XY network of six spins with a staggered mode

With Pauli matrices X, Y, Z, and no cut-off on the quanta, whose energy is the unit,
H = h + a†a + gV(a + a†), g = 0.4,
h = 0.5(X₁ + X₂ + X₃ + X₄ + X₅ + X₆) − 0.5(X₁X₂ + Y₁Y₂ + X₂X₃ + Y₂Y₃ + X₂X₄ + Y₂Y₄ + X₂X₅ + Y₂Y₅ + X₂X₆ + Y₂Y₆ + X₃X₄ + Y₃Y₄ + X₃X₅ + Y₃Y₅ + X₄X₅ + Y₄Y₅ + X₄X₆ + Y₄Y₆),
V = Z₁ − Z₂ + Z₃ + Z₄ + Z₅ + Z₆.
Enclose the lowest energy E.

Bounds are rounded outwards (lower ones down, upper ones up). Gaps come from the printed numbers.

h has the lowest level −7.937. With |A|² = A†A, dropping |a + gV|² leaves h − 0.16V² ≥ −9.149, where
V² = 6 − 2(Z₁Z₂ − Z₁Z₃ − Z₁Z₄ − Z₁Z₅ − Z₁Z₆ + Z₂Z₃ + Z₂Z₄ + Z₂Z₅ + Z₂Z₆ − Z₃Z₄ − Z₃Z₅ − Z₃Z₆ − Z₄Z₅ − Z₄Z₆ − Z₅Z₆).
The bound ignores the commutators
C = [h, V] = −i(Y₁ − Y₂ + Y₃ + Y₄ + Y₅ + Y₆) − 2i(X₁Y₂ − Y₁X₂ − X₂Y₃ + Y₂X₃ − X₂Y₄ + Y₂X₄ − X₂Y₅ + Y₂X₅ − X₂Y₆ + Y₂X₆),
D = [V, C] = −2(X₁ + X₂ + X₃ + X₄ + X₅ + X₆) + 8(X₁X₂ + Y₁Y₂ + X₂X₃ + Y₂Y₃ + X₂X₄ + Y₂Y₄ + X₂X₅ + Y₂Y₅ + X₂X₆ + Y₂Y₆),
C†C = 46 − 4(X₁ + X₃ + X₄ + X₅ + X₆) − 20X₂ − 2(Y₁Y₂ + Y₂Y₃ + Y₂Y₄ + Y₂Y₅ + Y₂Y₆) − 8(Z₁Z₂ − X₁X₃ − X₁X₄ − X₁X₅ − X₁X₆ + Z₂Z₃ + Z₂Z₄ + Z₂Z₅ + Z₂Z₆ − X₃X₄ − X₃X₅ − X₃X₆ − X₄X₅ − X₄X₆ − X₅X₆) + 10(Y₁Y₃ + Y₁Y₄ + Y₁Y₅ + Y₁Y₆ + Y₃Y₄ + Y₃Y₅ + Y₃Y₆ + Y₄Y₅ + Y₄Y₆ + Y₅Y₆) + 4(X₁Y₂Y₃ + Y₁Y₂X₃ + X₁Y₂Y₄ + Y₁Y₂X₄ + X₁Y₂Y₅ + Y₁Y₂X₅ + X₁Y₂Y₆ + Y₁Y₂X₆ + Y₂X₃Y₄ + Y₂Y₃X₄ + Y₂X₃Y₅ + Y₂Y₃X₅ + Y₂X₃Y₆ + Y₂Y₃X₆ + Y₂X₄Y₅ + Y₂Y₄X₅ + Y₂X₄Y₆ + Y₂Y₄X₆ + Y₂X₅Y₆ + Y₂Y₅X₆) − 8(Y₁X₂Y₃ + Y₁X₂Y₄ + Y₁X₂Y₅ + Y₁X₂Y₆ + X₂Y₃Y₄ + X₂Y₃Y₅ + X₂Y₃Y₆ + X₂Y₄Y₅ + X₂Y₄Y₆ + X₂Y₅Y₆).

Eigenstates have ⟨[H, Va]⟩ = ⟨(C − V)a − gV²⟩ = 0. Adding cg times this and its adjoint turns the square into |a + g(1 − c)V − gcC|², and leaves h − g²[(1 + c²)V² − c(1 − c)D + c²C†C]. Its lowest level, a lower bound on E for any c, is at least −8.802 at c = 0.05, −8.616 at 0.1, −8.588 at 0.15, −8.720 at 0.2 and −9.017 at 0.25 (near the best of eleven values tried, 10 ms in all). For c = 0.15 the operator is
h − 0.1636V² + 0.0204D − 0.0036C†C.

The adiabatic bound works with the coordinate q = (a + a†)/2 instead. The zero-point energy of an oscillator of frequency κ gives a†a ≥ (1 − κ²)q² − (1 − κ)/2, and what is left can be minimized at each q. The lowest level of h + 0.8qV is concave in q, so it lies above its chords, and its slope is at most 4.8 in size. At q = 0, ±0.4, …, ±2.8 it is at least −7.937, −8.109, −8.607, −9.396, −10.443, −11.718, −13.182, −14.784. With κ = 0.2 the worst piece is −7.029 − 1.9725q + 0.96q² − 0.4, at q ≈ 1.027, so E ≥ −8.443. A finer and wider grid gives −8.415 at κ = 0.2, and a coherent state at q = 0.9 gives E ≤ −7.967.

Ritz gives −8.133 with 1 quantum, −8.200 with 2, −8.257 with 4, −8.2795 with 8 and −8.2807691 with 16. From below, E ≥ x if every 64×64 pivot Fₙ = h + n − x − (n + 1)g²VFₙ₊₁⁻¹V is positive, where a completed square shows Fₙ ≥ n/2 for large n. With that and Ritz at 33 quanta, E is in [−8.2807694, −8.2807693] (0.2 s). Relative to the shift from h's level (≈ 0.344) the gaps are 252% (square), 89% (commutator) and 39% (adiabatic).

uncertified means | h | V² | D | C†C
lowest level at c = 0 | −7.38 | 11.02 | 53.69 | 136.00
at c = 0.15 | −7.24 | 11.86 | 52.66 | 132.52
Ritz state, with ⟨a†a⟩ ≈ 0.61 | −7.22 | 9.84 | 51.37 | 155.34

As g varies, with the lower bounds on the left:
g | square | commutator (c) | adiabatic (κ) | E | coherent state
0.1 | −7.995 | −7.962 (0.1) | −7.957 (0.96) | [−7.950, −7.949] | −7.936
0.2 | −8.178 | −8.043 (0.1) | −8.012 (0.85) | [−7.990, −7.989] | −7.936
0.3 | −8.522 | −8.207 (0.15) | −8.126 (0.65) | [−8.073, −8.072] | −7.936
0.4 | −9.149 | −8.588 (0.15) | −8.415 (0.2) | [−8.281, −8.280] | −7.967
0.6 | −13.853 | −13.645 (0.05) | −14.040 (0) | [−13.557, −13.556] | −13.538
0.8 | −23.464 | −23.371 (0.03) | −23.833 (0) | [−23.337, −23.336] | −23.332